Rydberg blockade on a 13-site patch of the triangular lattice, at detuning Δ = 0

13 atoms sit on a triangular grid of spacing 1 (dots are empty):
   .   1   2   .
 3   4   5   6
   7   8   9  10
 .  11  12  13
A radius of 1.3 blockades 26 pairs. No such pair may be doubly excited. In units of half the Rabi frequency, H = −Σ σˣᵢ − Δk on the allowed configurations, where k counts excited atoms and Δ = 0. Bound the lowest energy E₀.

Bounds, including those on Hψ/ψ, ⟨k⟩ and the cliques' levels, are rounded outwards (lower ones down, upper ones up). Widths come from the printed bounds.

Keeping the blockade only inside the cliques {1,2,5}, {3,4,7}, {6,9,10}, {8,11,12}, {13} enlarges the space, which can only lower the energy. Each clique is then a superatom whose drive grows as √size, with lowest level −√3 > −1.733 and −√1 = −1, so E₀ ≥ −4×1.733 − 1 = −7.932.

Off-diagonal elements are ≤ 0, so E₀ ≥ min Hψ/ψ for any ψ > 0 (Barta). The N(k) configurations with k excitations leave at most F(k) atoms free to be excited. Take ψ = 0.62ᵏ. Then Hψ/ψ (last column) is lowest for an excited set that leaves the most free:
k | N | such a set | its free atoms | F | −k/0.62 − 0.62F ≥
0 | 1 | {} | {1…13} | 13 | −8.06
1 | 13 | {3} | {1,2,5,6,8…13} | 10 | −7.82
2 | 52 | {1,3} | {6,8…13} | 7 | −7.57
3 | 75 | {1,3,6} | {8,11,12,13} | 4 | −7.32
4 | 33 | {1,3,6,13} | {8,11} | 2 | −7.7
5 | 2 | {1,3,6,8,13} | {} | 0 | −8.07
So this ψ gives E₀ ≥ −8.07. From above, ψ = 0.55ᵏ weights the rows by N×0.3025ᵏ ≈ 1, 3.93, 4.76, 2.08, 0.276, 0.00507. The unrounded weights give ⟨k⟩ ≥ 1.727, so E₀ ≤ −(2/0.55)⟨k⟩ ≤ −6.28.

Now let ψ be any function of k. Barta gives E₀ ≥ −7.59 if every ratio r(k) = ψ(k+1)/ψ(k) has F(k)r(k) ≤ 7.59 − k/r(k−1). Rounding each down:
  r(0) = 7.59/13 → 0.583
  r(1) = (7.59 − 1/0.583)/10 → 0.587
  r(2) = (7.59 − 2/0.587)/7 → 0.597
  r(3) = (7.59 − 3/0.597)/4 → 0.641
  r(4) = (7.59 − 4/0.641)/2 → 0.674
and finally 7.59 − 5/0.674 ≈ 0.17 ≥ 0. This is a tridiagonal eigenproblem with squared off-diagonals (k+1)F(k) = 13, 20, 21, 16, 10. Rayleigh's upper bound replaces F(k) by its mean (k+1)N(k+1)/N(k), giving 13, 2²×52/13 ≈ 16.0, 3²×75/52 ≈ 13.0, 4²×33/75 ≈ 7.04, 5²×2/33 ≈ 1.52.

Or each excited atom brings its own factor:
atoms | neighbours | factor | true occupation ≈
3 | 3: {4,7} | 0.68 | 0.32
1 | 1: {2,4,5} | 0.68 | 0.23
2 | 2: {1,5,6} | 0.52 | 0.15
10 | 10: {6,9,13} | 0.54 | 0.16
11 | 11: {7,8,12} | 0.59 | 0.21
13 | 13: {9,10,12} | 0.68 | 0.20
6 | 6: {2,5,9,10} | 0.68 | 0.16
7 | 7: {3,4,8,11} | 0.52 | 0.07
12 | 12: {8,9,11,13} | 0.54 | 0.11
4 | 4: {1,3,5,7,8} | 0.52 | 0.06
5 | 5: {1,2,4,6,8,9} | 0.52 | 0.06
8 | 8: {4,5,7,9,11,12} | 0.59 | 0.09
9 | 9: {5,6,8,10,12,13} | 0.5 | 0.05
Of the 176 configurations, none is worse than the first of these three:
  {1,3,6,11,13} excited, none free: −4/0.68 − 1/0.59 ≥ −7.578
  {1,3,6,8,13} excited, none free: −4/0.68 − 1/0.59 ≥ −7.578
  none excited, all free: −4×0.68 − 4×0.52 − 2×0.59 − 0.5 − 2×0.54 ≥ −7.560
So E₀ ≥ −7.578, against −8.07 with one factor.

Barta's and Rayleigh's bounds, each optimized separately, with parameters counted after symmetry and widths relative to the 6.4494 that driving provably gains:
  ψ(k), from the two tridiagonal eigenvalues (5 parameters): [−7.5833, −6.3010], 20%
  a factor per excited atom (13 parameters): [−7.5602, −6.4199], 18%
  × a function of k (17 parameters): [−6.9585, −6.4276], 8.2%
  × a factor per free atom (29 parameters): [−6.5493, −6.4480], 1.6%
  × pair factors at distance 2 in the blockade graph (52 parameters, 0.1 s): [−6.5106, −6.4485], 0.96%
  eigenvector (all 176 configurations): [−6.4495, −6.4494]

Elsewhere ψ(k) gives [−2.80, −2.61] at Δ = −4, [−13.78, −11.40] at Δ = 2 and [−100.50, −100.07] at Δ = 20. For large Δ the ends approach −5Δ − 10/Δ and −5Δ − 1.52/Δ.